Two-mode Dicke model of 4 qubits with a direct dipole coupling

N = 4 qubits with Pauli matrices X, Y, Z couple to two untruncated modes through q = a + a†, q′ = b + b† and y = ΣXᵢ/√N. In units of a's quantum,
H = a†a + 4b†b + 0.25ΣZᵢ + 0.4qy + 0.5q′y − 0.1y².
Enclose the ground energy E over all spin sectors, and ⟨q²⟩.

Bounds are rounded outwards (lower ones down, upper ones up), and product states' energies are rounded up. Gaps come from the printed numbers.

With |A|² = A†A, a†a = |a − a†|²/4 + q²/4 − 1/2, so the commuting coordinates x = (q, q′, y) have the potential xᵀKx/4, with K = [1, 0, 0.8; 0, 4, 1; 0.8, 1, −0.4]. The qubits' splitting is Δ = 0.5. If their total spin were an oscillator (Holstein–Primakoff), the squared frequencies would be the eigenvalues of diag(1, 4, 0.5)(K + diag(0, 0, 0.5)), so z³ − 17.05z² + 14.53z + 6.32 = 0 and z ≈ −0.316, 1.24, 16.1. A negative root means that ⟨X⟩ = 0 is unstable at large N, so there is no estimate. A product state with ⟨X⟩ = 0.907, and each mode in its best Gaussian state, gives E ≤ −1.5000. Ritz's method on 16605 permutation-symmetric states about ⟨X⟩ = 0 gives E ≤ −1.5566, a gain of C ≈ 0.0566.

From below, subtract |A|²/4 for one operator A on each mode and each qubit, as if the ground state were a Gaussian in x.
For a: A = (a − a†) + 0.971q − 0.003q′ + 0.754y. Its commutator leaves (0.971 − 1)/2 = −0.0145.
For b: A = 2(b − b†) − 0.007q + 1.998q′ + 0.49y. Its commutator leaves (3.996 − 4)/2 = −0.002.
For a qubit: A = −icY + 1.14(X − y/√4) + (0.234q + 0.076q′ + 0.299y)/√4. Its own X has the weight 1.14 + (0.299 − 1.14)/4 = 0.92975, so c = 0.5/0.92975 ≈ 0.53778 makes the commutator supply 0.25Z. In the sum over the group, Σ(X − y/√N)² = N − y² and its cross terms cancel, so the group costs 4(c² + 1.14²)/4 ≤ 1.5889.
Let W's rows be the linear forms in x that end each A. What is left of K is
K + diag(0, 0, 1.14²) − WᵀW = [0.002354, −0.000885, 0.00133; −0.000885, 0.002211, 0.000518; 0.00133, 0.000518, 0.001583].
That is positive semidefinite, with the nonzero pivots 0.0024, 0.0019, 2.8e-4, so E ≥ −0.0145 − 0.002 − 1.5889 = −1.6054.

With more digits, and with parts of W left out:
restriction | lower bound | gap/C | time
no x in the modes' A (adiabatic) | −4.002 | 43 | 20 ms
W diagonal | −2.779 | 22 | 10 ms
no q or q′ in the qubits' A | −1.623 | 1.2 | 10 ms
no y in the modes' A | −2.154 | 11 | 10 ms
no restriction | −1.6038 | 0.83 | 10 ms

Re-optimized squares give H + 0.05q² ≥ −1.477 and H − 0.05q² ≥ −1.7825. Subtracting E ≤ −1.5566 and dividing shows 1.592 ≤ ⟨q²⟩ ≤ 4.518 in the ground state, where a's vacuum has 1.

With one thing changed, and C taken afresh in each row:
change | product state's ⟨X⟩ | its energy | oscillator estimate | E | gap/C
mode–qubit couplings × 0.25 | 0 | −1.10000 | −1.17072 | [−1.13524, −1.13454] | 0.020
× 0.5 | 0.29 | −1.1009 | unstable | [−1.1939, −1.1898] | 0.046
× 0.75 | 0.781 | −1.212 | unstable | [−1.333, −1.311] | 0.22
× 1.5 | 0.976 | −2.511 | unstable | [−2.578, −2.524] | 4.2
× 2 | 0.992 | −4.0247 | unstable | [−4.0684, −4.0299] | 7.4
each N × 4 | 0.919 | −5.950 | unstable | [−6.034, −5.971] | 3.0
each N × 20 | 0.921 | −29.691 | unstable | [−29.770, −29.710] | 3.2